Rabi model with a Kerr term: lowest level of a sector

A doublet (σz = ±1, σ₊ = σ₋† = |↑⟩⟨↓|) couples to an untruncated oscillator a. In units of a's quantum,
H = a†a + 1.5σz + 0.05a†²a² + 0.8(a + a†)(σ₊ + σ₋).
Enclose the lowest energy E among the states that H connects to |0,↓⟩ (no quanta).

Bounds are rounded outwards (lower ones down, upper ones up). Gaps, misses and percentage errors come from the printed numbers.

aσ₊ annihilates |0,↓⟩, and a†σ₊ and a†σ₋ alternately generate |0,↓⟩, |1,↑⟩, |2,↓⟩, |3,↑⟩, |4,↓⟩, …. In this chain d(n) = ⟨n|H|n⟩ and β(n) = ⟨n−1|H|n⟩², counting sites from 0.
|2j,↓⟩: d(2j) = 2j − 1.5 + 0.05(2j)(2j−1) = 0.2j² + 1.9j − 1.5, β(2j) = 0.64(2j).
|2j+1,↑⟩: d(2j+1) = (2j+1) + 1.5 + 0.05(2j+1)(2j) = 0.2j² + 2.1j + 2.5, β(2j+1) = 0.64(2j+1).
Thus d = −1.5, 2.5, 0.6, 4.8, 3.1, 7.5, 6, 10.6, … and β = 0, 0.64, 1.28, 1.92, 2.56, 3.2, 3.84, 4.48, ….

For any weight q > 0, a link can lower the energy by at most qψ(n)² + (β/q)ψ(n−1)², by a completed square. So H ≥ diag R, with R(n) = d(n) − q(n) − β(n+1)/q(n+1) and q(0) = 0. The weights q(2j) = 2j and q(2j+1) = 1.6(2j+1) give
R(2j) = 0.2j² + 1.9j − 1.5 − 2j − 0.4 = 0.2j² − 0.1j − 1.9,
R(2j+1) = 0.2j² + 2.1j + 2.5 − 1.6(2j+1) − 0.64 = 0.2j² − 1.1j + 0.26.
So R = −1.9, 0.26, −1.8, −0.64, −1.3, … and E ≥ R(0) = −1.9.

Now keep sites 0 to 4 exact. For the tail, q(2j) = 2j and q(2j+1) = 2j+1 give
R(2j) = 0.2j² + 1.9j − 1.5 − 2j − 0.64 = 0.2j² − 0.1j − 2.14,
R(2j+1) = 0.2j² + 2.1j + 2.5 − (2j+1) − 0.64 = 0.2j² + 0.1j + 0.86.
Beyond site 4, R(n) ≥ R(6) = −0.64 ≥ x = −1.6816, so there the pivots of H − x, eliminated inwards by p(n) = d(n) − x − β(n+1)/p(n+1), are at least q(n). From q(5) = 5, rounding down:
p(4): 4.7816 − 3.2/5 → 4.1416
p(3): 6.4816 − 2.56/4.1416 → 5.8634
p(2): 2.2816 − 1.92/5.8634 → 1.9541
p(1): 4.1816 − 1.28/1.9541 → 3.5265
p(0): 0.1816 − 0.64/3.5265 → 0.0001
All are positive, so E ≥ −1.6816. The state ψ = (100, −23, 13, −3, 1) has Σψ² = 10708 and Σdψ² = −15000 + 1322.5 + 101.4 + 43.2 + 3.1 = −13529.8, and the links subtract 2(2300√0.64 + 299√1.28 + 39√1.92 + 3√2.56) ≥ 4474.2, so ⟨H⟩ ≤ (−13529.8 − 4474.2)/10708 ≤ −1.6813.

The coupling lowers the level by S = d(0) − E ≈ 0.181. Each row is a separate certificate, whose pivots keep more digits than the worked ones.
last site kept | lower (pivots) | upper (chain cut there) | gap/S | time
1 | −2.04 (tail) | −1.65 | 2.2 | 3 ms
2 | −1.688 | −1.677 | 0.061 | 3 ms
3 | −1.68151 | −1.68099 | 0.0029 | 4 ms
4 | −1.681487 | −1.681413 | 4.1e-4 | 4 ms
6 | −1.68145292 | −1.68145268 | 1.3e-6 | 3 ms
7 | −1.6814528210 | −1.6814528137 | 4.0e-8 | 3 ms
(tail): set by the least R further out.

The bound −1.9 misses by 121% of S, of which 49% is ⟨R⟩ − R(0) and 51% the dropped squares. Uncertified, ⟨a†a⟩ ≈ 0.0834 and ⟨σz⟩ ≈ −0.902.

Second-order perturbation theory about site 0 gives −1.5 − 0.64/4 ≈ −1.660, which is too high by 12% of S. Fourth order adds (0.64/4²)(0.64/4 − 1.28/2.1) ≈ −0.018, and the sum, −1.678, is too high by 1.9% of S. Without the odd links (rotating-wave approximation) the lowest level is the unpaired |0,↓⟩, at −1.5, which is too high by 100% of S.

With the couplings scaled by λ, new round weights, and the miss and S taken from each row's upper bound:
λ | bound from the least R | E | its miss/S
0.25 | −1.5250 | [−1.5101, −1.5100] | 150%
0.5 | −1.6000 | [−1.5412, −1.5411] | 143%
1.5 | −2.400 | [−1.997, −1.996] | 81%
2 | −3.160 | [−2.664, −2.663] | 43%
3 | −5.400 | [−5.030, −5.029] | 11%